Sums of squares for a spin-½ chain with XX, XZ and X terms

Each site n ∈ ℤ has a spin ½, with Pauli matrices Xₙ, Yₙ, Zₙ, and

H = Σₙ [−XₙXₙ₊₁ − XₙZₙ₊₁ − Xₙ].

Bound the ground-state energy per site, e, by writing H as a constant plus squares.

Bounds are rounded outwards (lower ones down, upper ones up), but values after ≈ are rounded to the nearest. Gaps come from the printed numbers.

Term by term, e ≥ −3. Anticommuting terms do better, with a term shared among its translates where that helps: (−0.5X₁Z₂ − X₂X₃ − 0.5X₂Z₃)² = 1.5, which leaves −X₁, so e ≥ −1 − √1.5 ≥ −2.225.

A square A†A has a nonnegative mean, and a Pauli string's lies in [−1, 1]. Write ≃ for equality once summed over translates.
A = 10 − 3X₁Z₂ − 9X₂X₃ − 3X₂Z₃ has A†A = 199 − 60X₁Z₂ − 180X₂X₃ − 60X₂Z₃ ≃ 199 − 180X₁X₂ − 120X₁Z₂.
B = Z₃ − X₂Z₃ − X₁Z₃ + X₁X₂Z₃ has B†B = 4 − 4X₁ − 4X₂ + 4X₁X₂ ≃ 4 − 8X₁ + 4X₁X₂.
The summand of H is then ≃ (1/120) A†A + (1/8) B†B − 259/120, so e ≥ −259/120 ≈ −2.1583.

Matrix-product states of bond dimension χ give e ≤ −2.154829 (χ = 2 to 32). From its unrounded means, the best has ⟨A†A⟩ = 0.4182 and ⟨B†B⟩ = 0.00015. With their weights these contribute 0.00349 + 0.00002 = 0.00351, which up to rounding is its excess over −259/120. The best product state found has −2.150488, which puts the correlation energy at about 0.004341. Gaps to −2.154829 below are fractions of that.

A semidefinite program finds the best squares built from all strings, of limited length, in a window of sites, with leftover terms of H bounded by their size:

most factors | most sites spanned | window | strings | e ≥ | gap | time
1 | 1 | 4 | 13 | −2.1605 | 131% | 0.02 s
1 | 1 | 12 | 37 | −2.1604 | 128% | 0.02 s
2 | 2 | 4 | 40 | −2.154839 | 0.23% | 0.04 s
2 | 2 | 10 | 112 | −2.154831 | 0.046% | 0.4 s

So −2.154831 ≤ e ≤ −2.154829. The lower bound comes from the row (2, 2, 10), by a separate certificate that is not printed.

uncertified mean | best row's optimum | trial state
XₙXₙ₊₁ | 0.910 | 0.910
XₙZₙ₊₁ | 0.289 | 0.289
Xₙ | 0.955 | 0.955